15 pairs in 30 levels with a shell gap, with repulsive pairing

A grain has 30 twofold levels at ε₁, …, ε₃₀ = 0, 1, 2, 3, 4, 5, 6, 7, 8, 9, 10, 11, 12, 13, 14, 17, 18, 19, 20, 21, 22, 23, 24, 25, 26, 27, 28, 29, 30, 31. With b_i† creating a pair in level i and n_i = b_i†b_i = 0 or 1, H = Σ 2ε_i n_i − Σ G_ij b_i†b_j, where G_ij = −0.5 for all i and j. Bound the lowest energy E of 30 electrons that are all paired (1.6×10⁸ states).

After allowing for any numerical error, bounds are rounded outwards (lower ones down, upper ones up). Gaps come from the printed numbers.

The best single filling of 15 levels gives E ≤ 210 + 7.5 = 217.5. Second-order perturbation theory lowers that by 0.5²/6 + 0.5²/8 + 0.5²/8 + 0.5²/10 + … (225 terms) ≈ 1.991, to 215.509, which the bounds below show to be under E. ⟨H⟩ is linear in the positive matrix P_ij = ⟨b_i†b_j⟩ of trace 15, and a single pair's energies are ≥ 0.24, 2.27, 4.29, 6.31, …, so E ≥ 15·0.24 = 3.60. Yang's cap of 15·16/30 = 8 on P's eigenvalues gives E ≥ 8·0.24 + 7·2.27 ≥ 17.81.

Projected BCS gives E ≤ 216.203, a gain of 1.297 on the single filling, and gaps are shares of that. Minimizing ⟨H⟩ under more and more conditions that every state obeys (⪰ 0 marks a Gram matrix) gives lower bounds:
(1) P ⪰ 0, ⟨n_i⟩ ≤ 1 and Σ⟨n_i⟩ = 15 (465 moments, 0.2 s): E ≥ 209.999, gap 478%. This optimum has |P(1,2)| = 0.16, above √((1 − ⟨n₁⟩)(1 − ⟨n₂⟩)) = √((1 − 1.00)(1 − 1.00)), which (2) forbids.
(2) Holes, ⟨b_i b_j†⟩ ⪰ 0 (465 moments, 0.3 s): E ≥ 216.166, gap 2.9%.
(3) Positive density matrices for all 435 sets of two levels (900 moments, 2 s): E ≥ 216.166, no gain to these digits.
(4) ⟨n_i n_j⟩ ⪰ 0 and Σ_j ⟨n_i n_j⟩ = 15⟨n_i⟩ (900 moments, 2 s): E ≥ 216.166, no gain to these digits.
(5) The 60 matrices ⟨m b_i†b_j + (1 − m) b_j b_i†⟩ ⪰ 0, with m = n_k or 1 − n_k and i, j ≠ k (900 moments, 6 s): E ≥ 216.166, no gain to these digits.
At (5), dropping (2) gives 216.135, (3) gives 216.166 and (4) gives 216.166.

Some of the moments at some of these optima (uncertified), beside the trial states':
optimum | (1) | (2) | (4) | projected BCS
⟨n₁⟩ | 1.00 | 1.00 | 1.00 | 1.00
⟨n₁₂⟩ | 1.00 | 1.00 | 1.00 | 1.00
⟨n₁₃⟩ | 1.00 | 1.00 | 1.00 | 1.00
⟨n₁₄⟩ | 1.00 | 0.99 | 0.99 | 1.00
⟨n₁₅⟩ | 1.00 | 0.99 | 0.99 | 0.99
⟨n₁₆⟩ | 0.00 | 0.01 | 0.01 | 0.01
⟨n₁₇⟩ | 0.00 | 0.01 | 0.01 | 0.004
⟨n₁₈⟩ | 0.00 | 0.004 | 0.004 | 0.004
⟨n₁₉⟩ | 0.00 | 0.004 | 0.004 | 0.003
⟨n₃₀⟩ | 0.00 | 0.001 | 0.001 | 0.001
P(15,1) | −0.07 | 0.002 | 0.002 | 0.002
P(15,14) | −0.09 | 0.01 | 0.01 | 0.005
P(15,16) | 0.00 | −0.05 | −0.05 | −0.03
P(15,17) | 0.00 | −0.04 | −0.04 | −0.03
P(15,30) | 0.00 | −0.01 | −0.01 | −0.01
P's top eigenvalue | 1.17 | 1.07 | 1.07 | 1.06

In all, E is 216.166 to 216.203, with the lower bound from step (2), whose own certificate isn't printed. Other sectors are bounded by separate runs of step (5) and of the trial states. A single electron added to level 16 blocks it and brings ε = 17, for an energy of 233.288 to 233.315, while 15 pairs have 216.166 to 216.203 and 16 have 250.622 to 250.682. The first minus the mean of the other two, an odd–even difference, is −0.155 to −0.079, so this odd state lies below the paired states' mean.